Ising model on the hexagonal lattice of chains, with J₁, J₂, J₃, J₄, J₅ and J₆′

The infinite hexagonal lattice of chains consists of the integer points (x, y, z), with metric R² = 3x² + 3xy + 3y² + 2z². Each site has a spin σ = ±1, and H = Σ J σᵢσⱼ, counting each pair once, with couplings labelled by symmetry class.

class | R² | example | pairs per site
1 | 2 | (0,0,0) to (0,0,1) | 1
2 | 3 | (0,0,0) to (1,0,0) | 3
3 | 5 | (0,0,0) to (1,0,1) | 6
4 | 8 | (0,0,0) to (0,0,2) | 1
5 | 9 | (0,0,0) to (1,1,0) | 3
6′ | 11 | (0,0,0) to (1,1,1), Δz = ±1 | 6

Bound the ground-state energy per site, E₀, for (J₁, J₂, J₃, J₄, J₅, J₆′) = (6, 2, 2, 3, −1, −1), (3, 1, −2, −2, 1, 1), (10, 3, 2, 5, 5, 3), (−3, −1, −1, 2, −1, 1) and (8, 6, 5, −1, 1, −1).

With spatial averages C = ⟨σᵢσⱼ⟩, the energy per site is E = J₁C₁ + 3J₂C₂ + 6J₃C₃ + J₄C₄ + 3J₅C₅ + 6J₆′C₆′. An inequality that holds in every state of a small cluster can be averaged over all the cluster's symmetry images. That makes it a linear constraint on these moments in any configuration, periodic or not. Below, a, b, c, … are the values on a cluster's sites, in order, and brackets give the classes of their pairs. Each step adds a constraint that the last optimum violates, and minimizes E again. The steps were picked from a wider search, with the final certificate known.

For (6, 2, 2, 3, −1, −1), E = 6C₁ + 6C₂ + 12C₃ + 3C₄ − 3C₅ − 6C₆′. Term by term, E ≥ −36 at the moments (C₁, C₂, C₃, C₄, C₅, C₆′) = (−1, −1, −1, −1, 1, 1).
On the triangle a (0,0,0), b (0,1,0), c (1,0,1) [ab in class 2; ac, bc in 3], ⟨(a+b+c)²⟩ = 3 + 2C₂ + 4C₃ ≥ 1, as the sum is odd, so L₁ = 1 + C₂ + 2C₃ ≥ 0. It was −2 at the last optimum; now linear programming gives E ≥ −24 at (−1, −1, 0, −1, 1, 1).
On the triangle a (0,0,0), b (1,1,1), c (0,0,2) [ac in 4; ab, bc in 6′], (a−b+c)² ≥ 1 gives L₂ = 1 + C₄ − 2C₆′ ≥ 0. It was −2; now E ≥ −18 at (−1, −1, 0, −1, 1, 0).
On (0,0,0), (1,1,0), (0,0,1) [ac in 1; ab in 5; bc in 6′], (a−b+c)² ≥ 1 gives L₃ = 1 + C₁ − C₅ − C₆′ ≥ 0. It was −1; now E ≥ −15 at (−1, −1, 0, −1, 0, 0).
On (0,0,0), (0,0,1), (0,0,2) [ab, bc in 1; ac in 4], (a+b+c)² ≥ 1 gives L₄ = 1 + 2C₁ + C₄ ≥ 0. It was −2; now E ≥ −12 at (−1, −1, 0, 1, −1, 1).
On (0,0,0), (1,0,0), (0,1,0) [all pairs in class 2], (a+b+c)² ≥ 1 gives L₅ = 1 + 3C₂ ≥ 0. It was −2, but (−1, −1/3, −1/3, 1, −1, 1) still reaches −12.
On a (0,0,−1), b (0,0,0), c (1,0,0), d (1,1,0), e (0,0,1) [ab, be in 1; bc, cd in 2; ac, ce in 3; ae in 4; bd in 5; ad, de in 6′], ⟨(a+b+c−d+e)²⟩ = 5 + 4C₁ + 4C₃ + 2C₄ − 2C₅ − 4C₆′ ≥ 1, so L₆ = 2 + 2C₁ + 2C₃ + C₄ − C₅ − 2C₆′ ≥ 0. It was −2/3; now E ≥ −10 at (−1, −1/3, −1/3, 1, −1/3, 1/3).
The certificate is E + 10 = 3L₁ + L₅ + 3L₆, in which no term is negative. From above, a search of periodic cells suggests σ = −1 only where 2x − 2y − z ≡ 0, 1, 2 mod 6 (6-site cell). Per cell 2 of 6, 12 of 18, 24 of 36, 4 of 6, 0 of 18 and 12 of 36 pairs are antiparallel, and the moments are (1/3, −1/3, −1/3, −1/3, 1, 1/3), so E₀ = −10.
Relative to the ordering energy (a uniformly random configuration’s energy minus this one’s), 10, the gap went 260%, 140%, 80%, 50%, 20%, 20%, 0, and dropping one constraint reopens it to 40% (L₁), 20% (L₅) or 20% (L₆). The simpler choice of σ = −1 only where z ≡ 0 mod 2 (2-site cell) has moments (−1, 1, −1, 1, 1, −1), so the certificate's nonzero term is L₅ = 4, and it lies 4 above the lower bound.

For (3, 1, −2, −2, 1, 1), E = 3C₁ + 3C₂ − 12C₃ − 2C₄ + 3C₅ + 6C₆′. With L₁ to L₆, E ≥ −27 at (−1, −1/3, 1, 1, −1, −1).
On (0,1,0), (1,2,0), (2,0,1) [ab in 5; ac, bc in 6′], (a+b+c)² ≥ 1 gives L₇ = 1 + C₅ + 2C₆′ ≥ 0. It was −2; now E ≥ −21 at (−1, −1/3, 1, 1, −1, 0).
On the sites of L₁, (a+b−c)² ≥ 1 gives L₈ = 1 + C₂ − 2C₃ ≥ 0. It was −4/3; now E ≥ −17 at (−1, 1, 1, 1, −1, 0).
On (0,0,0), (1,0,0), (0,0,1) [ac in 1; ab in 2; bc in 3], (a−b+c)² ≥ 1 gives L₉ = 1 + C₁ − C₂ − C₃ ≥ 0. It was −2; now E ≥ −13 at (−1, −1/3, 1/3, 1, −1, 0).
The certificate is E + 13 = 3L₇ + 5L₈ + 2L₉ + (1 + C₁) + 2(1 − C₄). Take σ = −1 only where 2x − 2y + 3z ≡ 0, 1, 2 mod 6 (6-site cell). Per cell 6 of 6, 12 of 18, 12 of 36, 0 of 6, 0 of 18 and 36 of 36 pairs are antiparallel, and the moments are (−1, −1/3, 1/3, 1, 1, −1), so E₀ = −13.
Relative to the ordering energy, 13, the gap went 108%, 62%, 31%, 0, and dropping one constraint reopens it to 46% (L₇), 46% (L₈) or 31% (L₉). The simpler choice of σ = −1 only where y + z ≡ 0 mod 2 (2-site cell) has moments (−1, −1/3, 1/3, 1, −1/3, 1/3), so the certificate's nonzero term is L₇ = 4/3, and it lies 3·(4/3) = 4 above the lower bound.

For (10, 3, 2, 5, 5, 3), E = 10C₁ + 9C₂ + 12C₃ + 5C₄ + 15C₅ + 18C₆′. With L₁ to L₉, E ≥ −27 at (−1, −1/3, −1/3, 1, −1, 0).
On (2,0,0), (0,1,0), (1,2,0) [all pairs in class 5], (a+b+c)² ≥ 1 gives L₁₀ = 1 + 3C₅ ≥ 0. It was −2; now E ≥ −23 at (−1, −1/3, −1/3, 1, −1/3, −1/3).
On a (0,0,0), b (1,0,0), c (0,1,0), d (1,1,0), e (0,0,1), f (1,0,1), g (0,1,1) [ae, bf, cg in 1; ab, ac, bc, bd, cd, ef, eg, fg in 2; af, ag, be, bg, ce, cf, df, dg in 3; ad in 5; de in 6′], ⟨(a+b+c+d+e+f+g)²⟩ = 7 + 6C₁ + 16C₂ + 16C₃ + 2C₅ + 2C₆′ ≥ 1, so L₁₁ = 3 + 3C₁ + 8C₂ + 8C₃ + C₅ + C₆′ ≥ 0. It was −6; now E ≥ −83/4 at (0, 5/12, −17/24, −1, −1/3, −1/3).
On a (0,0,−1), b (2,−1,0), c (1,0,0), d (1,1,0), e (0,0,1) [bc, cd in 2; ac, ce in 3; ae in 4; bd in 5; ab, ad, be, de in 6′], ⟨(a+b+c+d+e)²⟩ = 5 + 4C₂ + 4C₃ + 2C₄ + 2C₅ + 8C₆′ ≥ 1, so L₁₂ = 2 + 2C₂ + 2C₃ + C₄ + C₅ + 4C₆′ ≥ 0. It was −5/4; now E ≥ −217/11 at (−5/11, 25/33, −29/33, −1/11, −1/3, −1/3).
On a (0,0,−1), b (1,−1,0), c (−1,0,0), d (0,1,0), e (0,0,1) [ab, ac, ad, be, ce, de in 3; ae in 4; bc, bd, cd in 5], ⟨(a+b+c+d+e)²⟩ = 5 + 12C₃ + 2C₄ + 6C₅ ≥ 1, so L₁₃ = 2 + 6C₃ + C₄ + 3C₅ ≥ 0. It was −48/11; now E ≥ −193/11 at (−5/11, 1/33, −5/33, −1/11, −1/3, −1/3).
On a (0,0,−1), b (2,−1,0), c (0,0,0), d (1,1,0), e (0,0,1) [ac, ce in 1; ae in 4; bc, bd, cd in 5; ab, ad, be, de in 6′], ⟨(a+b+c+d+e)²⟩ = 5 + 4C₁ + 2C₄ + 6C₅ + 8C₆′ ≥ 1, so L₁₄ = 2 + 2C₁ + C₄ + 3C₅ + 4C₆′ ≥ 0. It was −4/3; now E ≥ −13 at (0, −1/3, 0, −1, −1/3, 0).
The certificate is E + 13 = (8/21)L₁₀ + (20/21)L₁₁ + (29/42)L₁₂ + (1/2)L₁₃ + (25/7)L₁₄ + (5/21)(1 + C₄). Take σ = −1 only where 2y + z ≡ 0, 1 mod 4 (4-site cell). Per cell 2 of 4, 8 of 12, 12 of 24, 4 of 4, 8 of 12 and 12 of 24 pairs are antiparallel, which matches the optimum, so E₀ = −13.
Relative to the ordering energy, 13, the gap went 108%, 77%, 60%, 52%, 35%, 0, and dropping one constraint reopens it to 0.57% (L₁₀), 31% (L₁₁), 7.7% (L₁₂), 15% (L₁₃) or 35% (L₁₄). As C₆′ = −(5/42)L₁₀ − (1/21)L₁₁ + (4/21)L₁₂ + (1/14)L₁₄ − (11/42)(1 + C₄), any configuration within ε of E₀ has −(11/10)ε ≤ C₆′ ≤ (8/29)ε.

For (−3, −1, −1, 2, −1, 1), E = −3C₁ − 3C₂ − 6C₃ + 2C₄ − 3C₅ + 6C₆′. With L₁ to L₁₄, E ≥ −23 at (1, 1, 1, −1, 1, −1).
On the sites of L₃, (b+c−a)² ≥ 1 gives L₁₅ = 1 − C₁ − C₅ + C₆′ ≥ 0. It was −2; now E ≥ −15 at (1, 1, 1, −1, −1/3, −1/3).
On (0,0,0), (1,0,0), (1,1,1) [ab in 2; bc in 3; ac in 6′], (a−b+c)² ≥ 1 gives L₁₆ = 1 − C₂ − C₃ + C₆′ ≥ 0. It was −4/3; now E ≥ −10 at (1, 1/3, 2/3, −1, 0, 0).
On (0,0,0), (1,0,1), (0,0,2) [ab, bc in 3; ac in 4], (a−b+c)² ≥ 1 gives L₁₇ = 1 − 2C₃ + C₄ ≥ 0. It was −4/3; now E ≥ −8 at (1, 1, 0, −1, 0, 0).
The certificate is E + 8 = 3L₁₅ + 3L₁₆ + (3/2)L₁₇ + (1/2)(1 + C₄). Take σ = −1 only where z ≡ 0, 1 mod 4 (4-site cell). Per cell 2 of 4, 0 of 12, 12 of 24, 4 of 4, 0 of 12 and 12 of 24 pairs are antiparallel, and the moments are (0, 1, 0, −1, 1, 0), so E₀ = −8.
Relative to the ordering energy, 8, the gap went 188%, 88%, 25%, 0, and dropping one constraint reopens it to 63% (L₁₅), 38% (L₁₆) or 25% (L₁₇). The simpler choice of σ = +1 everywhere has moments (1, 1, 1, 1, 1, 1), so the certificate's nonzero term is 1 + C₄ = 2, and it lies (1/2)·2 = 1 above the lower bound.

For (8, 6, 5, −1, 1, −1), E = 8C₁ + 18C₂ + 30C₃ − C₄ + 3C₅ − 6C₆′. With L₁ to L₁₇, E ≥ −22 at (0, 0, −1/2, 1, 0, 1).
On the sites of L₇, (a+b−c)² ≥ 1 gives L₁₈ = 1 + C₅ − 2C₆′ ≥ 0. It was −1; now E ≥ −20 at (−1/5, 1/5, −3/5, 1, 1/5, 3/5).
On the sites of L₁₆, (b+c−a)² ≥ 1 gives L₁₉ = 1 − C₂ + C₃ − C₆′ ≥ 0. It was −2/5; now E ≥ −128/7 at (1/7, −1/7, −3/7, 1, 3/7, 5/7).
On (0,0,0), (2,0,0), (1,0,1) [ac, bc in 3; ab in a further class 7, with R² = 12], (a+b+c)² ≥ 1 gives 1 + 2C₃ + C₇ ≥ 0. On a (0,0,0), b (1,0,0), c (2,0,0), d (1,−1,1), e (0,1,1) [ab, bc in 2; ad, ae, bd, be in 3; de in 5; cd, ce in 6′; ac in 7], ⟨(a+b−c+d+e)²⟩ = 5 + 8C₃ + 2C₅ − 4C₆′ − 2C₇ ≥ 1, so 2 + 4C₃ + C₅ − 2C₆′ − C₇ ≥ 0. Adding these two cancels C₇ and leaves L₂₀ = 3 + 6C₃ + C₅ − 2C₆′ ≥ 0. It was −4/7; now E ≥ −52/3 at (1/3, −1/3, −1/3, 1, 5/9, 7/9).
The certificate is E + 52/3 = 2L₁ + 2L₃ + 2L₁₁ + (4/3)L₁₈ + (5/3)L₂₀ + (1 − C₄). Take σ = −1 only where x − y + 3z ≡ 0, 1, 3 mod 6 (6-site cell). Per cell 2 of 6, 12 of 18, 24 of 36, 0 of 6, 4 of 18 and 4 of 36 pairs are antiparallel, which matches the optimum, so E₀ = −52/3.
Relative to the ordering energy, 52/3, the gap went 27%, 15%, 5.5%, 0, and dropping one constraint reopens it to 6.8% (L₃), 62% (L₁₁), 3.8% (L₁₈) or 5.5% (L₂₀). Dropping just L₁ costs nothing. For general couplings the multipliers are 3J₂ − 2J₁ − 4J₅ − 4J₆′ on L₁, (J₁ − 6J₅ − 6J₆′)/4 on L₃, (J₁ + 2J₅ + 2J₆′)/4 on L₁₁, (3J₂ + J₅ − J₁ − 3J₃ − 8J₆′)/3 on L₁₈, (J₁ − 3J₂ + 3J₃ + 2J₅ + 2J₆′)/3 on L₂₀ and −J₄ on (1 − C₄). Varying J₂ alone, the proof holds for 16/3 ≤ J₂ ≤ 23/3. Below 16/3 the structure is beaten by σ = −1 only where y + 2z ≡ 0, 1 mod 4 (4-site cell), with moments (−1, 1/3, −1/3, 1, −1/3, 1/3).

The searches whose results were kept took 1 s.